A stack of four layers of electrons and holes

Fermions with the Coulomb interaction fill parallel planes, each with density 1/(πr_s²) and a neutralizing background in that plane, with no tunnelling. In Hartree units, we bound the ground-state energy per particle, ε, for d = 0.3, 1 and 3.

Layer | Height z | Charge | r_s | Flavours | Principal masses
1 | 0 | −1 | 0.6 | 2 | 1
2 | d | 1 | 1.5 | 1 | 5, 45
3 | 2d | 1 | 1 | 4 | 2, 4
4 | 4d | 1 | 0.8 | 2 | 2

Bounds on ε are rounded outwards (lower ones down, upper ones up). Gaps and the trial's gain come from the printed numbers.

A layer with ν flavours has kinetic energy at least t = 1/(ν m r_s²), and its Fermi sea has the exchange energy −8/(3π√ν r_s), with m the masses' geometric mean and exchange reduced by the ellipse. From above, each layer is independently a sea, a polarized sea or a crystal (a polarized determinant of Gaussians on a triangular lattice). Let x be its share of the particles.

Layer | Share x | t | Exchange | Best state | Kinetic | Potential
1 | 400/833 | 1.3889 | −1.00 | sea | 1.3889 | −1.0004
2 | 64/833 | 0.0296 | −0.526 | crystal | 0.0855 | −0.6495
3 | 144/833 | 0.0884 | −0.421 | polarized | 0.3536 | −0.8425
4 | 225/833 | 0.3906 | −0.750 | sea | 0.3906 | −0.7503
So Σxt = 0.7900 and ε ≤ −0.038.

From below (Onsager, Lieb–Narnhofer), smear each charge of layer i, and its background, over a ball of radius Rᵢ, and let zᵢⱼ be the layers' distances. By Newton's theorem that can only lower repulsion, and leaves attraction alone if Rᵢ + Rⱼ ≤ zᵢⱼ. The smeared energy is positive, once the self-energies 3x/(5R) are added. A sheet's potential is −2πn|z|, so unsmearing the backgrounds costs xᵢ⟨|zᵢⱼ + h − h′| − zᵢⱼ⟩/r_s,j² for each ordered pair of layers, h and h′ being heights in their balls. Within a layer that's 18xR/(35r_s²). For hollow shells 3/5 and 18/35 become 1/2 and 2/3.

d = 0.3 | 1 | 2 | 3 | 4
R | 0.208 | 0.092 | 0.392 | 0.781
R/r_s | 0.35 | 0.061 | 0.39 | 0.98
self-energy | 1.3852 | 0.5011 | 0.2646 | 0.2075
own background | 0.1427 | 0.0016 | 0.0349 | 0.1695
Opposite charges about touch for 1–2 (0.208 + 0.092 ≤ 0.3) and 1–3 (0.208 + 0.392 ≤ 0.6). The overlap 3–4 (0.392 + 0.781 > 0.6) costs 0.0088 and 2–3 (0.092 + 0.392 > 0.3) costs 0.0006. So ε ≥ 0.7900 − 2.3584 − 0.3487 − 0.0094, which certifies −1.927.

d = 1 | 1 | 2 | 3 | 4
R | 0.56 | 0.44 | 1.05 | 0.86
R/r_s | 0.93 | 0.29 | 1.1 | 1.1
self-energy | 0.5145 | 0.1048 | 0.0988 | 0.1884
own background | 0.3842 | 0.0077 | 0.0933 | 0.1867
Opposite charges about touch for 1–2 (0.56 + 0.44 ≤ 1). The overlap 2–3 (0.44 + 1.05 > 1) costs 0.0006. So ε ≥ 0.7900 − 0.9065 − 0.6719 − 0.0006, which certifies −0.789.

d = 3 | 1 | 2 | 3 | 4
R | 0.65 | 1.62 | 1.08 | 0.86
R/r_s | 1.1 | 1.1 | 1.1 | 1.1
self-energy | 0.4433 | 0.0285 | 0.0960 | 0.1884
own background | 0.4459 | 0.0284 | 0.0960 | 0.1867
No two layers' balls overlap. So ε ≥ 0.7900 − 0.7562 − 0.7570, which certifies −0.724.

ε ≥ | d = 0.3 | d = 1 | d = 3
equal shells | −2.740 (R = 0.15) | −0.865 (R = 0.5) | −0.828 (R = 0.62)
unequal shells | −1.642 | −0.814 | −0.783
unequal balls | −1.927 | −0.789 | −0.724
best gap/0.828, the trial's gain over Σxt | 194% | 91% | 83%